Energy bounds for the spin-½ XX–Ising chain with random bonds

An infinite chain has spins Sₙ of length ½ (ħ = 1). A bond of type A adds SˣₙSˣₙ₊₁ + SʸₙSʸₙ₊₁ to H, and one of type B adds 0.75 SᶻₙSᶻₙ₊₁. Each bond is independently A with probability 1/2. Bound the ground-state energy per site, e.

Bounds are rounded outwards (lower ones down, upper ones up). Gaps and percentages come from the printed numbers.

Share each term equally among the windows of three spins that hold it. H is the sum of the windows' operators, so e is at least the mean of their lowest levels.

bonds | frequency | operator | lowest level
AA | 1/4 | 0.5 (Sˣ₁Sˣ₂ + Sʸ₁Sʸ₂) + 0.5 (Sˣ₂Sˣ₃ + Sʸ₂Sʸ₃) | −√2/4 ≈ −0.3536
AB | 1/4 | 0.5 (Sˣ₁Sˣ₂ + Sʸ₁Sʸ₂) + 0.375 Sᶻ₂Sᶻ₃ | −√73/32 ≈ −0.2670
BA | 1/4 | 0.375 Sᶻ₁Sᶻ₂ + 0.5 (Sˣ₂Sˣ₃ + Sʸ₂Sʸ₃) | −√73/32 ≈ −0.2670
BB | 1/4 | 0.375 Sᶻ₁Sᶻ₂ + 0.375 Sᶻ₂Sᶻ₃ | −0.1875

So e ≥ −0.2688.

On four spins equal shares give −0.2675. Shares may depend on the word, if they still add up along the chain. These optimized and rounded ones do better:

bonds | frequency | operator | lowest level
AAA | 1/8 | 0.25 (Sˣ₁Sˣ₂ + Sʸ₁Sʸ₂) + 0.5 (Sˣ₂Sˣ₃ + Sʸ₂Sʸ₃) + 0.25 (Sˣ₃Sˣ₄ + Sʸ₃Sʸ₄) | −√2/4 ≈ −0.3536
AAB | 1/8 | 0.25 (Sˣ₁Sˣ₂ + Sʸ₁Sʸ₂) + 0.5 (Sˣ₂Sˣ₃ + Sʸ₂Sʸ₃) + 0.25 Sᶻ₃Sᶻ₄ | −0.3004
ABA | 1/8 | 0.25 (Sˣ₁Sˣ₂ + Sʸ₁Sʸ₂) + 0.25 Sᶻ₂Sᶻ₃ + 0.25 (Sˣ₃Sˣ₄ + Sʸ₃Sʸ₄) | −√17/16 ≈ −0.2577
ABB | 1/8 | 0.25 (Sˣ₁Sˣ₂ + Sʸ₁Sʸ₂) + 0.5 Sᶻ₂Sᶻ₃ | −√2/8 ≈ −0.1768
BAA | 1/8 | 0.25 Sᶻ₁Sᶻ₂ + 0.5 (Sˣ₂Sˣ₃ + Sʸ₂Sʸ₃) + 0.25 (Sˣ₃Sˣ₄ + Sʸ₃Sʸ₄) | −0.3004
BAB | 1/8 | 0.25 Sᶻ₁Sᶻ₂ + 0.5 (Sˣ₂Sˣ₃ + Sʸ₂Sʸ₃) + 0.25 Sᶻ₃Sᶻ₄ | −√5/8 ≈ −0.2795
BBA | 1/8 | 0.5 Sᶻ₂Sᶻ₃ + 0.25 (Sˣ₃Sˣ₄ + Sʸ₃Sʸ₄) | −√2/8 ≈ −0.1768
BBB | 1/8 | 0.75 Sᶻ₂Sᶻ₃ | −0.1875

So e ≥ −0.2541.

From above, cut the chain into blocks in symmetrized ground states, so that cut bonds average to zero. For example, open blocks have ground energies −0.500 for A, −0.188 for B, −1.118 for AAA, −0.826 for AAB, −1.017 for ABA, −0.722 for ABB, −0.625 for BAB and −0.563 for BBB. Cuts chosen from left to right, each after seeing the bonds of the longest allowed block and the next bond, give e ≤ −0.187 for blocks of up to 2 spins, −0.216 for 4, −0.226 for 6, −0.230 for 8 and −0.23269 for 10.

In the optimized lower bounds below, each window may pass to the next any operator on their common spins, which can beat the shares printed above. A gap is the distance to −0.23269, as a fraction of |e| ≈ 0.23269.

spins | words | equal shares | gap | optimized | gap | time
3 | 4 | −0.2688 | 16% | −0.2688 | 16% | 0.08 s
4 | 8 | −0.2675 | 15% | −0.251 | 7.9% | 0.3 s
5 | 16 | −0.258 | 11% | −0.246 | 5.7% | 2 s
6 | 32 | −0.256 | 10% | −0.2416 | 3.8% | 13 s

Hence −0.2416 ≤ e ≤ −0.23269. The lower bound comes from the optimized windows of six spins in this table, by a separate certificate that is not printed. As an uncertified estimate, a matrix-product state on a typical sample of 1500 bonds has −0.239 per site, which suggests that roughly 71% of this gap is the upper bound's.